Sum-rule bounds on the π polarizability of 1,2-dichlorobenzene

1,2-Dichlorobenzene, C₆H₄Cl₂, has the SMILES Clc1ccccc1Cl, whose order numbers its heavy atoms. It is held planar, with these (y, z) in Å and their images under y → −y: Cl1 (−1.58, 2.59), C2 (−0.70, 1.12), C3 (−1.39, −0.09), C4 (−0.70, −1.30). Hydrogens lie on the outer bisectors, with C–H = 1.09 Å. Ĥ is the Coulomb Hamiltonian of 10 π electrons (64 more are frozen) in 8 orbitals: π₁² π₂² π₃² π₄² π₅² of Hartree–Fock (RHF) in cc-pVDZ, and the 3 virtual π combinations closest to the STO-3G space. Its rounded integrals define a finite-basis problem, not the continuum one. Energies are in Eh, with totals counted from E(RHF) = −1148.555 Eh. The Fock levels are π₁ −0.575 (22% each on C2 and C7), π₂ −0.492 (43% each on Cl1 and Cl8), π₃ −0.471 (24% each on Cl1 and Cl8), π₄ −0.353 (31% each on C3 and C6), π₅ −0.339 (20% each on C2 and C7), π₆ 0.204 (25% each on C2 and C7), π₇ 0.213 (33% each on C3 and C6) and π₈ 0.434 (19% each on C4 and C5). Percentages are uncertified weights of orbitals on atoms and, below, of vectors in excitations i → a of the RHF determinant (only the largest are listed).

ψ is the lowest of 600 ¹A₁ states (in C₂v). An excited state n, at ω above it, has strength s = |⟨n|Z|ψ⟩|², where Z sums the electrons' coordinates. Bound α_zz = 2Σs/ω, and likewise α_yy, in atomic units, from the sums m_k = Σsωᵏ, which are expectation values in ψ, and a sharp floor under ω. Bounds are rounded outwards. Widths are taken from the printed bounds; other table entries, intermediate steps and diagnostics use unrounded values.

Z takes ψ into 599 excited ¹A₁ states, as 47% π₄ → π₆ and 40% π₅ → π₇. The lowest (39% π₄ → π₆) has ω ≥ Δ = 0.237. Both ψ and Δ come from an untimed diagonalization, and are then verified. The sums are m₀ = 5.52924, m₁ = 2.31746, m₂ = 0.995599 and m₃ = 0.449667. Putting every ω at Δ gives Unsöld's α_zz ≤ 2m₀/Δ = 11.058/0.237 ≈ 46.7. The mean is a₁ = m₁/m₀ = 0.41913, so by convexity α_zz ≥ 11.058/0.41913 ≈ 26.3. With the variance b₁² = m₂/m₀ − a₁² ≈ 0.00439, the worst case is a 2×2 matrix with elements a₁, b₁ and a* that has one level at Δ. That needs a* = 0.237 + 0.00439/(0.41913 − 0.237) ≈ 0.2611, so α_zz ≤ 11.058/(0.41913 − 0.00439/0.2611) ≈ 27.5. From m₃ the true element is a₂ ≈ 0.9141, and 11.058/(0.41913 − 0.00439/0.9141) ≈ 26.6 is a lower bound again. In general the sums through m_2k fix k Lanczos steps, and α_zz = 2m₀/(a₁ − b₁²/(a₂ − b₂²/…)). As the derivatives of 1/ω alternate in sign, this is too low when cut off after a_k (Gauss), and too high when closed by the a* that puts a pole at Δ (Radau):
k | a_k | b_k | a* | α_zz ≥ | ≤ | width/middle
1 | 0.4191 | 0.06628 | 0.2611 | 26.3 | 27.5 | 4.5%
2 | 0.9141 | 0.2345 | 0.3212 | 26.690 | 26.763 | 0.27%
3 | 1.184 | 0.4244 | 0.4457 | 26.7071 | 26.7165 | 0.035%
4 | 1.132 | 0.4685 | 0.5568 | 26.7098 | 26.7118 | 0.0075%

The 4 steps take 0.9 ms. At k = 2, Gauss puts the rounded strengths 5.435 at 0.410 and 0.094 at 0.923, and Radau 0.082 at 0.237, 5.384 at 0.415 and 0.063 at 1.002. The uncertified spectrum's main lines are 0.0313 at 0.376 (24% π₃ → π₇), 5.24 at 0.408 (43% π₄ → π₆) and 0.135 at 0.512 (56% π₃ → π₇). Radau's pole at Δ gives 2.6% of its bound, but the real level only 0.026% of α_zz. The upper side has 72% of the unrounded slack. The oscillator strengths sum to 2m₁ = 4.63, against 10 active electrons.

Y takes ψ into 576 excited ¹B₂ states, as 49% π₅ → π₆, 34% π₄ → π₇ and 7.9% π₂ → π₇. The lowest (40% π₅ → π₆) has ω ≥ Δ = 0.367. Here m₀ = 4.757, so α_yy ≤ 9.513/0.367 ≈ 26.0, and then:
k | a_k | b_k | a* | α_yy ≥ | ≤ | width/middle
1 | 0.4296 | 0.07276 | 0.4516 | 22.14 | 22.77 | 2.8%
2 | 0.8515 | 0.2591 | 0.5349 | 22.472 | 22.530 | 0.26%
3 | 0.9718 | 0.4370 | 0.8040 | 22.501 | 22.512 | 0.049%

By each table's last row, the difference α_zz − α_yy lies in [4.1978, 4.2108], and its sign is settled at k = 1. At a frequency ν < 0.237, 2/ω becomes 1/(ω − ν) + 1/(ω + ν). At k = 4, the ν² coefficient of α_zz lies in [158.31, 158.57], and α_zz(ν) in:
ν | k = 1 | k = 2 | k = 4
0.071 | [27.1, 28.7] | [27.50, 27.62] | [27.5326, 27.5361]
0.14 | [29.6, 32.9] | [30.18, 30.47] | [30.224, 30.238]
0.21 | [35.2, 53.9] | [36.0, 38.3] | [36.19, 36.35]